A relativistic kinetic energy with a cubic potential on the line

(a) A particle on the line has H = √(p² + M²) + V with M = 2 and V = |x|³ + 2x² + 9|x| (ħ = c = 1). Enclose its lowest energy E₀.
(b) As in (a), with V = 4|x|³ + 2x² + 9|x|.
(c) As in (a), with V = 9|x|³ + 2x² + 9|x|.

Bounds are rounded outwards (lower ones down, upper ones up). Gaps and percentages come from the rounded numbers as printed.

(a) As e^(−t|p|) preserves positivity, Barta's |p| ≥ (|p|φ)/φ holds for φ > 0. On the Poisson kernel b(b² + x²)^(−1), |p| acts as −∂/∂b. Take x > 0, since all terms are even. By Cauchy–Schwarz, √(p² + M²) ≥ k|p| + M√(1 − k²) for 0 ≤ k ≤ 1.

φ = (1/16 + x²)^(−1) gives |p| ≥ (1/4 − 4x²)/(1/16 + x²). With k = 3/5 and U = V + (3/5)((1/4 − 4x²)/(1/16 + x²)),
  (16x² + 1)(U − 281/120) = 16x⁵ + 32x⁴ + 145x³ − 1108x²/15 + 9x + 7/120 = (x − 1/4)²(16x³ + 224x²/15 + 2272x/15 + 14/15) + 376x⁴/15 ≥ 0
so E₀ ≥ 281/120 + 8/5 = 473/120 > 3.94.

Upper bound. The state ψ = e^(−a²x²/2) has ⟨H⟩ ≤ √(a²/2 + 4) + 1/(√π·a³) + 1/a² + 9/(√π·a), by concavity of the root. That is least near a = 3.30, and a = 3 gives E₀ ≤ √34/2 + 1/(27√π) + 1/9 + 3/√π < 4.75.

So 3.94 ≤ E₀ ≤ 4.75, a gap of 32% of the height above M + min V (2.50). Numerically (uncertified) E₀ ≈ 4.497. On the same scale the lower bound misses it by 22%, and the upper by 10%.

(b) φ = (1/16 + x²)^(−1) gives |p| ≥ (1/4 − 4x²)/(1/16 + x²). With k = 3/5 and U = V + (3/5)((1/4 − 4x²)/(1/16 + x²)),
  (16x² + 1)(U − 12/5) = 64x⁵ + 32x⁴ + 148x³ − 374x²/5 + 9x = x²(x − 1/4)²(64x + 64) + 176x(x − 197/880)² + 791x/4400 ≥ 0
so E₀ ≥ 12/5 + 8/5 = 4.

Upper bound. The state ψ = e^(−a²x²/2) has ⟨H⟩ ≤ √(a²/2 + 4) + 4/(√π·a³) + 1/a² + 9/(√π·a), by concavity of the root. That is least near a = 3.39, and a = 7/2 gives E₀ ≤ 9√2/4 + 32/(343√π) + 4/49 + 18/(7√π) < 4.77.

So 4.00 ≤ E₀ ≤ 4.77, a gap of 30% of the height above M + min V (2.54). Numerically (uncertified) E₀ ≈ 4.536. On the same scale the lower bound misses it by 21%, and the upper by 9.2%.

(c) φ = (81/1024 + x²)^(−1) gives |p| ≥ (9/32 − 32x²/9)/(81/1024 + x²). With k = 4/5 and U = V + (4/5)((9/32 − 32x²/9)/(81/1024 + x²)),
  (1024x² + 81)(U − 14/5) = 9216x⁵ + 2048x⁴ + 9945x³ − 252806x²/45 + 729x + 18/5 = (x − 1/4)²(9216x³ + 55712x²/9 + 60624x/5 + 288/5) + 4192x⁴/9 + 15269x³/45 ≥ 0
so E₀ ≥ 14/5 + 6/5 = 4.

Upper bound. The state ψ = e^(−a²x²/2) has ⟨H⟩ ≤ √(a²/2 + 4) + 9/(√π·a³) + 1/a² + 9/(√π·a), by concavity of the root. That is least near a = 3.53, and a = 7/2 gives E₀ ≤ 9√2/4 + 72/(343√π) + 4/49 + 18/(7√π) < 4.84.

So 4.00 ≤ E₀ ≤ 4.84, a gap of 32% of the height above M + min V (2.59). Numerically (uncertified) E₀ ≈ 4.592. On the same scale the lower bound misses it by 23%, and the upper by 9.6%.